Is Seidl's plan optimal for three electrons with a softened Coulomb repulsion?

On a continuous line, the unit cells from x = 0 to 13 have constant densities ρ = A 0.2, B 0.3, C 0.3, D 0.3, E 0.25, F 0.3, G 0.1, H 0.25, J 0.3, K 0.3, L 0.1, M 0.2, P 0.1. Pairs at distance d repel with w = 1/√(d² + 64). V is the least mean repulsion of any plan, a joint distribution of the 3 positions with density ρ.

Bounds on V are rounded outwards (lower ones down, upper ones up), and percentages come from the printed numbers. Numbers after “at least” are rounded down, and those after “within” up, as is the constant κ.

With ∫xρ = 17.65 and ∫x²ρ = 140.80, the mean d² of a pair is at most (140.80 − 311.52/3) ≈ 37.0, which would need a fixed centre of mass. As w is falling and convex in d², V ≥ 0.298.

The running totals of ρ are 0.2, 0.5, 0.8, 1.1, 1.35, 1.65, 1.75, 2, 2.3, 2.6, 2.7, 2.9, 3. Seidl's plan puts particles where they reach t, t + 1 and t + 2, for t uniform in (0, 1), moving linearly through
t | positions | repulsion, at the unrounded positions
0 | 0, 3.67, 8 | 0.312
0.1 | 0.5, 4, 8.33 | 0.314
0.2 | 1, 4.4, 8.67 | 0.316
0.3 | 1.33, 4.8, 9 | 0.316
0.35 | 1.5, 5, 9.17 | 0.316
0.5 | 2, 5.5, 9.67 | 0.316
0.6 | 2.33, 5.83, 10 | 0.316
0.65 | 2.5, 6, 10.5 | 0.312
0.7 | 2.67, 6.5, 11 | 0.308
0.75 | 2.83, 7, 11.25 | 0.307
0.8 | 3, 7.2, 11.5 | 0.306
0.9 | 3.33, 7.6, 12 | 0.305
1 | 3.67, 8, 13 | 0.297
Integrating over t gives V ≤ 0.31157131. The plan would be optimal if w were convex in d, but w is concave below d ≈ 5.66. The tangent at d = 10.18 stays under w down to 0, and using it on that stretch makes w convex and gives V ≥ 0.29959453. The two differ because neighbours come within 3.40.

A plan on cell centres becomes a continuous one, with the same distances, when all particles slide together across their cells. This one gives V ≤ 0.30855:
probability | cells | d | repulsion, rounded
0.05 | AGJ | 6, 8, 2 | 0.10000 + 0.08839 + 0.12127 = 0.30966
0.15 | AHJ | 7, 8, 1 | 0.09407 + 0.08839 + 0.12403 = 0.30649
0.15 | BFK | 4, 8, 4 | 0.11180 + 0.08839 + 0.11180 = 0.31199
0.05 | BGK | 5, 8, 3 | 0.10600 + 0.08839 + 0.11704 = 0.31143
0.1 | BHJ | 6, 7, 1 | 0.10000 + 0.09407 + 0.12403 = 0.31810
0.1 | CEL | 2, 8, 6 | 0.12127 + 0.08839 + 0.10000 = 0.30966
0.05 | CEM | 2, 9, 7 | 0.12127 + 0.08305 + 0.09407 = 0.29839
0.1 | CFK | 3, 7, 4 | 0.11704 + 0.09407 + 0.11180 = 0.32291
0.05 | CFM | 3, 9, 6 | 0.11704 + 0.08305 + 0.10000 = 0.30009
0.1 | DDM | 0, 8, 8 | 0.12500 + 0.08839 + 0.08839 = 0.30178
0.1 | DEP | 1, 9, 8 | 0.12403 + 0.08305 + 0.08839 = 0.29547

For a lower bound, take any plan and round each coordinate up or down at random, independently and without bias, to a mesh of spacing h. That adds a variance of h²/6 on average, so if w″ ≤ κ the repulsion rises by at most κh²/6 for each pair, or κh²/2 in all. Here w″ peaks at d² = 96, and κ = 0.000396 suffices. Whatever the plan, each cell's weight goes equally to its ends, giving node occupations m. So for any potential u on the nodes, the rounded plan costs at least the mesh bound, Σmu + min(repulsion − Σu), minimized over all their configurations. For h = 1, with an optimal u rounded:
x = 0, 1, 2, 3, 4, 5, 6, 7, 8, 9, 10, 11, 12, 13: m = 0.1, 0.25, 0.3, 0.3, 0.275, 0.275, 0.2, 0.175, 0.275, 0.3, 0.2, 0.15, 0.15, 0.05; u = 0.0167, 0.02807, 0.03956, 0.04888, 0.05515, 0.05807, 0.05863, 0.05686, 0.05214, 0.04393, 0.03301, 0.02167, 0.01064, 0
Rounded down, Σmu is 0.126997 and the minimum is 0.180786, with particles at 2, 5 and 11.

Finer meshes, with upper bounds from sliding plans across cells of side h (the best of which stands for V in gap/V), give
h | nodes | mesh bound | κh²/2, rounded up | V ≥ | V ≤ | gap/V | time
1 | 14 | 0.30778 | 0.00020 | 0.30758 | 0.30855 | 0.31% | 0.02 s
1/2 | 27 | 0.308062 | 0.000050 | 0.308012 | 0.308242 | 0.075% | 0.02 s
1/4 | 53 | 0.308133 | 0.000013 | 0.308120 | 0.308181 | 0.020% | 0.04 s
1/8 | 105 | 0.3081520 | 0.0000031 | 0.3081489 | 0.3081642 | 0.0050% | 0.1 s
1/16 | 209 | 0.3081572 | 0.0000008 | 0.3081564 | 0.3081603 | 0.0013% | 0.8 s
1/32 | 417 | 0.30815847 | 0.00000020 | 0.30815827 | 0.30815923 | 0.00031% | 6 s

In the finest mesh plan, particles can coincide, and the centre of mass has variance 0.16, against 1.5 in Seidl's. A particle's mean distance to its nearest neighbour, by its cell, is (uncertified)
cell | A | B | C | D | E | F | G | H | J | K | L | M | P
Seidl's plan | 3.52 | 3.48 | 3.73 | 4.04 | 3.45 | 3.50 | 3.83 | 4.25 | 4.29 | 4.17 | 4.42 | 4.34 | 4.70
mesh plan | 7.10 | 4.73 | 2.46 | 0.58 | 1.60 | 3.27 | 2.50 | 0.92 | 1.12 | 3.81 | 5.58 | 7.39 | 8.02

The best of these bounds are 0.30815827 ≤ V ≤ 0.30815923, so Seidl's plan is too high by at least 1.1%. Changing the range in w = 1/√(d² + s), and taking the better of the mesh h = 1/16 and the bounds from Seidl's plan:
s | V ≥ | V ≤ | Seidl's plan | which is
6.25 | 0.5436 | 0.5437 | 0.5437 | optimal, as the tangent at d = 3.19 leaves w unchanged at all its distances
25 | 0.41617 | 0.41619 | 0.41777 | too high by at least 0.37%
169 | 0.21067 | 0.21068 | 0.21238 | too high by at least 0.80%
576 | 0.121297 | 0.121298 | 0.121688 | too high by at least 0.32%